The Jordan–Wigner solution of the transverse-field Ising model on an open chain of four sites

Each site has a spin ½ with Pauli matrices X, Y, Z, and a string is a product of these. Enclose the lowest eigenvalue E₀ of
  (a) H = −3X₁X₂ − 2X₂X₃ − 3X₃X₄ − 2Z₁ − 2Z₂ − 2Z₃ − 2Z₄
  (b) H = −X₁X₂ − 3X₂X₃ − X₃X₄ − 2Z₁ − Z₂ − Z₃ − 2Z₄
  (c) H = −2X₁X₂ − X₂X₃ − 2X₃X₄ − 2Z₁ − 2Z₂ − 2Z₃ − 2Z₄
  (d) H = −X₁X₂ + X₂X₃ − X₃X₄ − 3Z₁ − 3Z₂ − 3Z₃ − 3Z₄

Bounds, including intermediate ones, are rounded outwards (lower ones down, upper ones up). Percentages come from the rounded numbers as printed.

(a) Let aⱼ = Z₁⋯Zⱼ₋₁Xⱼ and bⱼ = Z₁⋯Zⱼ₋₁Yⱼ, which all anticommute and square to 1. Then X₁X₂ = ia₂b₁, X₂X₃ = ia₃b₂, X₃X₄ = ia₄b₃, Z₁ = −ia₁b₁, Z₂ = −ia₂b₂, Z₃ = −ia₃b₃, Z₄ = −ia₄b₄. So H = Σ Mⱼₖ iaⱼbₖ. Rotating the a's and the b's separately makes M diagonal, so the levels are Σ ±ε over its singular values ε.

Here M = [[2, 0, 0, 0], [−3, 2, 0, 0], [0, −2, 2, 0], [0, 0, −3, 2]] and MMᵀ = [[4, −6, 0, 0], [−6, 13, −4, 0], [0, −4, 8, −6], [0, 0, −6, 13]], with characteristic polynomial x⁴ − 38x³ + 425x² − 1220x + 256 = (x − 4)(x³ − 34x² + 289x − 64). Its roots x = ε² give
  0.47 < ε < 0.48, where x³ − 34x² + 289x − 64 goes from about −1.8 to 0.79
  3.86 < ε < 3.87, where it goes from about 1.7 to −2.7
  4.34 < ε < 4.35, where it goes from about −0.53 to 5.9
  ε² = 4, so ε = 2
The lowest level is at least −0.48 − 2 − 3.87 − 4.35 = −10.7 and at most −10.670.

So −10.700 ≤ E₀ ≤ −10.670, and the gap 2ε to the next level is at least 0.94. The term-by-term bound, −16, is 50% deeper than this lower bound.

(b) Here M = [[2, 0, 0, 0], [−1, 1, 0, 0], [0, −3, 1, 0], [0, 0, −1, 2]] and MMᵀ = [[4, −2, 0, 0], [−2, 2, −3, 0], [0, −3, 10, −1], [0, 0, −1, 5]], with characteristic polynomial x⁴ − 21x³ + 134x² − 273x + 16. Its roots x = ε² give
  0.24 < ε < 0.25, where it goes from about 0.72 to −0.54
  2.15 < ε < 2.16, where it goes from about −0.32 to 0.26
  2.25 < ε < 2.26, where it goes from about 0.38 to −0.22
  3.34 < ε < 3.35, where it goes from about −20 to 9.2
The lowest level is at least −0.25 − 2.16 − 2.26 − 3.35 = −8.02 and at most −7.980.

So −8.020 ≤ E₀ ≤ −7.980, and the gap 2ε to the next level is at least 0.48. The term-by-term bound, −11, is 37% deeper than this lower bound.

(c) Here M = [[2, 0, 0, 0], [−2, 2, 0, 0], [0, −1, 2, 0], [0, 0, −2, 2]] and MMᵀ = [[4, −4, 0, 0], [−4, 8, −2, 0], [0, −2, 5, −4], [0, 0, −4, 8]], with characteristic polynomial x⁴ − 25x³ + 192x² − 448x + 256. Its roots x = ε² give
  0.91 < ε < 0.92, where it goes from about 2.9 to −0.29
  1.62 < ε < 1.63, where it goes from about −1.8 to 2.0
  3.12 < ε < 3.13, where it goes from about 7.4 to −0.46
  3.42 < ε < 3.43, where it goes from about −4.8 to 8.4
The lowest level is at least −0.92 − 1.63 − 3.13 − 3.43 = −9.11 and at most −9.070.

So −9.110 ≤ E₀ ≤ −9.070, and the gap 2ε to the next level is at least 1.82. The term-by-term bound, −13, is 43% deeper than this lower bound.

(d) Here M = [[3, 0, 0, 0], [−1, 3, 0, 0], [0, 1, 3, 0], [0, 0, −1, 3]] and MMᵀ = [[9, −3, 0, 0], [−3, 10, 3, 0], [0, 3, 10, −3], [0, 0, −3, 10]], with characteristic polynomial x⁴ − 39x³ + 543x² − 3178x + 6561. Its roots x = ε² give
  2.23 < ε < 2.24, where it goes from about 0.77 to −7.0
  2.78 < ε < 2.79, where it goes from about −2.5 to 1.5
  3.39 < ε < 3.4, where it goes from about 2.3 to −3.1
  3.83 < ε < 3.84, where it goes from about −15 to 1.6
The lowest level is at least −2.24 − 2.79 − 3.4 − 3.84 = −12.27 and at most −12.230.

So −12.270 ≤ E₀ ≤ −12.230, and the gap 2ε to the next level is at least 4.46. The term-by-term bound, −15, is 22% deeper than this lower bound.